Weighted Anderson clusters for the spin-2 Heisenberg J₁–J₂ chain

Each site n ∈ ℤ has a spin Sₙ of length 2 (ħ = 1), and

H = Σₙ [Sₙ·Sₙ₊₁ + 0.5 Sₙ·Sₙ₊₂].

Bound the ground-state energy per site, e, by sharing each coupling among its copies in a finite cluster, equally and then optimally.

Gaps come from the printed, rounded bounds.

If the translates of K add up to H, then e is at least K's lowest level. All bounds are verified and rounded outwards. On S₁S₂S₃, equal shares give

K = (1/2) (S₁·S₂ + S₂·S₃ + S₁·S₃).

The lowest sectors of K begin at −4.5 for total spin 0 (1 multiplet), −4 for 1 (3), −3 for 2 (5) and −1.5 for 3 (4). So e ≥ −4.5.

On S₁…S₄, equal shares give

K = (1/3) (S₁·S₂ + S₂·S₃ + S₃·S₄) + (1/4) (S₁·S₃ + S₂·S₄).

The lowest sectors of K begin at −4.537 for total spin 0 (5 multiplets), −4.435 for 1 (12), −3.987 for 2 (16) and −3.193 for 3 (17). So e ≥ −4.537.

The lowest multiplet has ⟨S₁·S₂⟩ = −5.38, ⟨S₂·S₃⟩ = 3.84 and ⟨S₃·S₄⟩ = −5.38. To first order, moving part of a positive coupling to a copy with a higher mean raises the level. Optimizing and rounding gives

K = 0.25 S₁·S₂ + 0.5 S₂·S₃ + 0.25 S₃·S₄ + 0.25 S₁·S₃ + 0.25 S₂·S₄.

The lowest sectors of K begin at −3.000 for total spin 0, −3.750 for 1, −4 for 2, −3.75 for 3 and −3 for 4. So e ≥ −4. This cluster's −3.984 in the table below uses the shares before rounding.

Matrix-product states of bond dimension χ give e ≤ −3.474 (χ = 2), −3.574 (χ = 4), −3.621 (χ = 8), −3.639 (χ = 16), −3.650 (χ = 32) and −3.655 (χ = 48). The table has each cluster's lower bound with equal shares, that level's total spin, and the bound with optimized shares. A gap is the distance to −3.655 as a fraction of |e| ≈ 3.655.

cluster | states | equal shares | total spin | gap | optimized | gap | time
S₁S₂S₃ | 125 | −4.5 | 0 | 23% | −4.5 | 23% | 0.01 s
S₁…S₄ | 625 | −4.537 | 0 | 24% | −3.984 | 9.0% | 0.04 s
S₁…S₅ | 3125 | −4.175 | 0 | 14% | −3.814 | 4.4% | 0.2 s
S₁…S₆ | 15625 | −4.095 | 0 | 12% | −3.813 | 4.3% | 2 s

So −3.813 ≤ e ≤ −3.655. The lower bound comes from the row S₁…S₆, whose shares are listed below. Optimized, S₁…S₄ already beats the −4.095 of six spins with equal shares. On S₁…S₅ optimizing gains 0.361. With the rest kept equal, reweighting Sₙ·Sₙ₊₁ alone recovers over 99.9% of the unrounded gain; Sₙ·Sₙ₊₂ alone, 50% (separate gains need not add up).

On S₁…S₆, the rounded shares below, listed from left to right, prove e ≥ −3.813. At the optimum, some state of the lowest level gives all copies of a term one mean. The means are uncertified.

term | copies' means at equal shares | new shares | common mean at the optimum | trial state
Sₙ·Sₙ₊₁ | −4.54, −0.22, −3.65, −0.22, −4.54 | 0.08, 0.25, 0.34, 0.25, 0.08 | −2.759 | −3.113
Sₙ·Sₙ₊₂ | −2.74, −3.11, −3.11, −2.74 | 0.08, 0.17, 0.17, 0.08 | −2.108 | −1.086

Periodic rings have the uncertified energies per site −3.6139 for 5 sites (above [−3.813, −3.655]) and −3.8128 for 6 (inside).

With coupling J on Sₙ·Sₙ₊₂, the cluster S₁…S₄ has these rounded best shares. The upper bounds use χ ≤ 16.

J | equal-share bound | shares of Sₙ·Sₙ₊₁ | Sₙ·Sₙ₊₂ | e ≥ | e ≤
0.25 | −4.171 | 0.25, 0.5, 0.25 | 0.125, 0.125 | −4 | −3.963
0.75 | −5.756 | 0.25, 0.5, 0.25 | 0.375, 0.375 | −4.903 | −4.246
1 | −7.074 | 0.25, 0.5, 0.25 | 0.5, 0.5 | −6.174 | −5.164
1.5 | −9.828 | 0.25, 0.5, 0.25 | 0.75, 0.75 | −9 | −7.263